The best order of 7 unequal ions on a ring

7 classical particles move on a circle of radius 1: 3 of kind A (charge q = 1), 3 of kind B (charge q = 2) and 1 of kind C (charge q = 4). A pair at chord distance r adds qq′/r. Find the order in the ground state, and enclose its energy E₀.

Bounds, including the cost of other orders, are rounded outwards (lower ones down, upper ones up), and the closest rival's energy down and its slack up. Percentages come from the printed bounds.

Clusters first. Each pair is best off diametrically opposite, which gives AA 3 × 0.5, AB 9 × 1, AC 3 × 2, BB 3 × 2, BC 3 × 4. So E₀ ≥ 34.5. The sum of a triple's three such pair energies has the minimum (certified as below) AAA 1.732 (×1), AAB 2.859 (×9), AAC 5.032 (×3), ABB 4.569 (×9), ABC 7.859 (×9), BBB 6.928 (×1), BBC 11.437 (×3). Each pair lies in 5 triples, and dividing the total by 5 gives E₀ ≥ 39.13. The 35 clusters of 4, divided by 10, give 42.80. The 21 clusters of 5, divided by 10, give 45.89.

In a fixed cyclic order a pair's angle θ stays between 0 and 2π, and with r = 2 sin(θ/2) its energy has a second derivative of at least (1/8)qq′. Under shifts δ with Σqδ = 0, the pairs' Taylor terms ½ × (1/8)qq′(δ − δ′)² add up to (13/16)Σqδ², as Σq = 13. So trial angles with net torques G (per radian) bound their whole order by E ≥ E_trial − Σ (4/13)G²/q. Take ABABBAC at 0, 46, 91, 136, 192, 238, 299 degrees. For each later particle, a row gives the distance, the pair energy and the torque on that particle, each calculated from the angles.
A₁ | 0.781, 2.5593, 3.015 | 1.427, 0.70102, 0.344 | 1.854, 1.07853, 0.218 | 1.989, 1.00551, −0.053 | 1.749, 0.57168, −0.158 | 1.015, 3.94059, −3.345
B₂ | 0.765, 2.61313, 3.154 | 1.414, 2.82843, 1.414 | 1.913, 2.09138, 0.32 | 1.989, 1.00551, −0.053 | 1.608, 4.97601, −1.841
A₃ | 0.765, 2.61313, 3.154 | 1.543, 1.29597, 0.534 | 1.918, 0.52147, 0.077 | 1.941, 2.06123, −0.257
B₄ | 0.939, 4.26011, 4.006 | 1.554, 1.28676, 0.521 | 1.978, 4.04442, 0.302
B₅ | 0.781, 2.5593, 3.015 | 1.608, 4.97601, 1.841
A₆ | 1.015, 3.94059, 3.345
particle | G | slack
A₁ | −0.021 | 0.00014
B₂ | 0.021 | 6.8×10⁻⁵
A₃ | −0.01 | 3.1×10⁻⁵
B₄ | −0.043 | 0.00028
B₅ | −0.049 | 0.00037
A₆ | 0.057 | 0.0010
C₇ | 0.045 | 0.00016
The rows' pair energies sum to 9.85663 + 13.51446 + 6.4918 + 9.59129 + 7.53531 + 3.94059. The minimum for ABABBAC is therefore in [50.9280, 50.9301].

trial for ABABBAC | lower | upper | gap/E₀
equal spacing | 47.1 | 51.5 | 8.6%
equilibrium rounded to 5° | 50.73 | 50.96 | 0.45%
equilibrium rounded to 1° | 50.9280 | 50.9301 | 0.0041%
equilibrium rounded to 0.1° | 50.929707 | 50.929779 | 0.00014%
Measured from the final upper bound, the cluster bounds leave 32%, 23%, 16% and 9.9%.

The closest rival, AABBBAC, taken at 0, 35.5, 80.2, 136.4, 192.8, 239.1, 300.1, has the torques −0.003, 0.009, 0.02, −0.021, −0.008, 0.02, −0.017, so it can't go below its energy less its slack, 50.9450 − 0.0004 = 50.9446. Certifying all 10 orders (up to rotation and reflection) at their equilibria, in interval arithmetic, took 0.02 s.
rank | order | spacings, each to the nearest degree | E, at least
1 | ABABBAC | 46, 45, 45, 56, 46, 61, 61 | 50.929771
2 | AABBBAC | 36, 45, 56, 56, 46, 61, 60 | 50.9450
3 | ABABABC | 46, 45, 45, 45, 45, 73, 61 | 50.9853
4 | AABBABC | 36, 45, 56, 45, 46, 73, 60 | 50.9966
5 | AABABBC | 35, 44, 45, 45, 57, 74, 60 | 51.0103
6 | AABBACB | 35, 44, 56, 46, 61, 73, 45 | 51.0165
7 | AABACBB | 34, 44, 46, 61, 74, 57, 44 | 51.030
8 | AAABBBC | 35, 34, 44, 56, 57, 74, 60 | 51.049
9 | AABABCB | 34, 44, 45, 45, 74, 73, 45 | 51.074
10 | AAABBCB | 34, 34, 44, 57, 74, 73, 44 | 51.128
The first equilibrium's energy is at most 50.929772. So 50.929771 ≤ E₀ ≤ 50.929772, and the ground state is ABABBAC. Any inequivalent order costs at least 0.015 more, about 0.029% of E₀.